Free energy of the three-state Potts ferromagnet on a two-dimensional net with coordination 4, 5 and 6

The infinite net has sites A, B, C and D in each cell (x,y). The bonds are A–B, A–B(−1,0), A–C, A–D(0,−1), B–C, B–C(1,−1), B–D, B–D(0,−1), C–D, C–D(−1,0) and their translates, where a bare letter means cell 0. Each site has one of the colours a, b, c, and δᵢⱼ is 1 for equal colours and 0 otherwise. The Boltzmann weight has a factor (3/2)^δᵢⱼ for each bond. Z sums these weights on a box of N sites with free boundaries. Bound p = lim (ln Z)/N, which is −βf per site.

Bounds are rounded outwards (lower ones down, upper ones up). Gaps and percentages come from the printed numbers.

The best product state found is uniform. By Gibbs–Bogoliubov, p is at least any state's entropy plus its mean log weight, here ln 3 + (5/6) ln(3/2), so p ≥ 1.4364.

Order the sites by y, then x, then letter, and write the weight as a product of one factor W per site, which depends on that site and on a few earlier ones, its shield. Summing over the last site turns its W into a number R(shield), and so on backwards, so each site multiplies Z by between min R and max R. Moving a positive factor from some sites in one W to their translates in another leaves p unchanged, and can make R more even. Each site is numbered 0, and its shield 1, 2, … is the first k of its list, but always includes those before the semicolon, with which it interacts.
A: B(−1,0), D(0,−1); D(−1,0), C(1,−1), D(1,−1), C(2,−1), D(2,−1), D(−2,0)
B: A, C(1,−1), D(0,−1); D(−1,0), D(1,−1), C(2,−1), D(2,−1), C(3,−1)
C: B, A, D(−1,0); D(1,−1), D(−2,0), C(2,−1), C(−1,0), D(2,−1)
D: C, B; D(1,−1), C(2,−1), D(−1,0), D(2,−1), C(3,−1), D(−2,0)
Shield states are listed up to permuting the colours.

With nothing moved, only the sites that interact with site 0 matter.
A: W = (3/2)^(δ₀₁ + δ₀₂), so R(aa) = 9/4 + 2 = 17/4, R(ab) = 2×3/2 + 1 = 4.
B: W = (3/2)^(δ₀₁ + δ₀₂ + δ₀₃), so R(aaa) = 27/8 + 2 = 43/8, R(aab) = R(aba) = R(abb) = 9/4 + 3/2 + 1 = 19/4, R(abc) = 3×3/2 = 9/2.
C: W = (3/2)^(δ₀₁ + δ₀₂ + δ₀₃), so R(aaa) = 27/8 + 2 = 43/8, R(aab) = R(aba) = R(abb) = 9/4 + 3/2 + 1 = 19/4, R(abc) = 3×3/2 = 9/2.
D: W = (3/2)^(δ₀₁ + δ₀₂), so R(aa) = 9/4 + 2 = 17/4, R(ab) = 2×3/2 + 1 = 4.
Hence 4 × 9/2 × 9/2 × 4 ≤ e^(4p) ≤ 17/4 × 43/8 × 43/8 × 17/4, and 1.445 ≤ p ≤ 1.565.

At k = 2, move factors from 1,3 of B to 0,2 of A; 2,3 of B to 0,3 of C; 1,2 of C to 0,1 of B and 1,2 of D to 0,1 of C.
A: W = (3/2)^(δ₀₁ + δ₀₂) · (13/12)^δ₀₂, so R(aa) = 39/16 + 2 = 71/16, R(ab) = 3/2 + 13/8 + 1 = 33/8.
B: W = (3/2)^(δ₀₁ + δ₀₂ + δ₀₃) · (12/13)^δ₁₃ · (14/15)^(−δ₀₁ + δ₂₃), so R(aaa) = 81/26 + 2×56/65 = 629/130, R(aab) = 135/56 + 3/2 + 1 = 275/56, R(aba) = 405/182 + 18/13 + 12/13 = 825/182, R(abb) = 3/2 + 21/10 + 14/15 = 68/15, R(abc) = 45/28 + 2×3/2 = 129/28.
C: W = (3/2)^(δ₀₁ + δ₀₂ + δ₀₃) · (15/14)^(δ₀₁ + δ₀₃ − δ₁₂), so R(aaa) = 3.6161 + 2×0.9333 ≈ 5.483, R(aab) = 2.250 + 1.500 + 0.933 = 4.683, R(aba) = 2.583 + 1.500 + 1 = 5.083, R(abb) = 1.607 + 2.411 + 1 = 5.018, R(abc) = 2×1.607 + 1.500 = 4.714.
D: W = (3/2)^(δ₀₁ + δ₀₂) · (14/15)^δ₁₂, so R(aa) = 21/10 + 2×14/15 = 119/30, R(ab) = 2×3/2 + 1 = 4.
Hence, rounding outwards, 33/8 × 825/182 × 4.683 × 119/30 ≤ e^(4p) ≤ 71/16 × 275/56 × 5.483 × 4, and 1.462 ≤ p ≤ 1.543.

At k = 4, move factors from 1,2 of B to 0,4 of A; 1,3 of B to 0,2 of A; 2,3 of B to 0,3 of C; 2,3 of C to 0,3 of A; 1,2 of C to 0,1 of B; 1,3 of C to 0,4 of B and 1,2 of D to 0,1 of C.
A: W = (3/2)^(δ₀₁ + δ₀₂) · (14/13)^(δ₀₂ + δ₀₄) · (15/14)^δ₀₃, so R(aaaa) = 2.796 + 2 = 4.796, R(aaab) = 4.673, R(aaba) = 4.681, R(aabb) = 4.577, R(aabc) = 4.571, R(abaa) = R(abba) = 4.346, R(abab) = 4.347, R(abac) = 4.299, R(abbb) = 4.364, R(abbc) = 4.308, R(abca) = 4.302, R(abcb) = 4.311, R(abcc) = 1.500 + 1.615 + 1.154 = 4.269.
B: W = (3/2)^(δ₀₁ + δ₀₂ + δ₀₃) · (13/14)^(δ₁₂ + δ₁₃) · (15/16)^δ₂₃ · (15/14)^δ₀₁ · (13/12)^δ₀₄, so R(aaaa) = 3.167 + 2×0.808 = 4.783, R(aaab) = 2.923 + 0.876 + 0.808 = 4.607, R(aaba) = R(abaa) = 4.746, R(aabb) = R(abab) = 4.676, R(aabc) = R(abac) = 4.637, R(abba) = 4.679, R(abbb) = 4.729, R(abbc) = 4.632, R(abca) = 4.741, R(abcb) = R(abcc) = 4.732.
C: W = (3/2)^(δ₀₁ + δ₀₂ + δ₀₃) · (16/15)^(δ₀₁ + δ₀₃) · (14/15)^(δ₁₂ + δ₂₃) · (12/13)^δ₁₃, so R(aaaa) = R(aaab) = 3.088 + 2×0.804 = 4.696, R(abaa) = R(abab) = R(abac) = 2.363 + 1.385 + 0.923 = 4.671, R(abca) = R(abcb) = R(abcc) = 2×1.600 + 1.500 = 4.700, and otherwise R = 4.667.
D: W = (3/2)^(δ₀₁ + δ₀₂) · (15/16)^δ₁₂, so R(aaaa) = R(aaab) = R(aaba) = R(aabb) = R(aabc) = 135/64 + 2×15/16 = 255/64, and otherwise R = 4.
Hence, rounding outwards, 4.269 × 4.607 × 4.666 × 255/64 ≤ e^(4p) ≤ 4.796 × 4.784 × 4.700 × 4, and 1.475 ≤ p ≤ 1.517.

Next, arbitrary moved factors are optimized for each side separately, the lower one by a local search. The upper bound is then the Markov entropy decomposition, which replaces the entropy per site by that of a site given its shield. Gaps are relative to Δ = p − 1.4365, the gain over uniformly random states, which is 0.0548 at the midpoint of the best bounds.
k | shield states | p ≥ | p ≤ | gap/Δ | time
2 | 14 | 1.465 | 1.531 | 120% | 0.1 s
3 | 20 | 1.471 | 1.525 | 99% | 0.1 s
4 | 56 | 1.483 | 1.505 | 40% | 0.1 s
5 | 164 | 1.4896 | 1.4939 | 7.8% | 0.2 s
6 | 488 | 1.4907 | 1.4921 | 2.6% | 0.4 s
7 | 1,460 | 1.49108 | 1.49161 | 0.97% | 1 s
8 | 4,376 | 1.49115 | 1.49149 | 0.62% | 10 s

The Bethe approximation, 1.4840, lies 13% of Δ below the best lower bound. At k = 6, the upper bound is 1.565 with nothing moved, no better with one-site factors, 1.4943 with pairs, 1.4922 with triples and 1.4921 with four-site factors, as with all factors.

The local distribution that attains the k = 8 upper bound has, uncertified, ⟨δᵢⱼ⟩ = 0.454, against 0.333 in the product state. With the weight (3/2)^(δᵢⱼ) changed to w^(δᵢⱼ), w = 10/7 gives p ≤ 1.43726 and w = 63/40 gives p ≤ 1.54823. As p is convex in ln w, with slope (5/2)⟨δᵢⱼ⟩, chords to p ≥ 1.49115 prove 0.441 ≤ ⟨δᵢⱼ⟩ ≤ 0.468, averaged over bonds. For the entropy s = p − (5/2)⟨δᵢⱼ⟩ ln(3/2) that means 1.016 ≤ s ≤ 1.045, out of ln 3 = 1.099.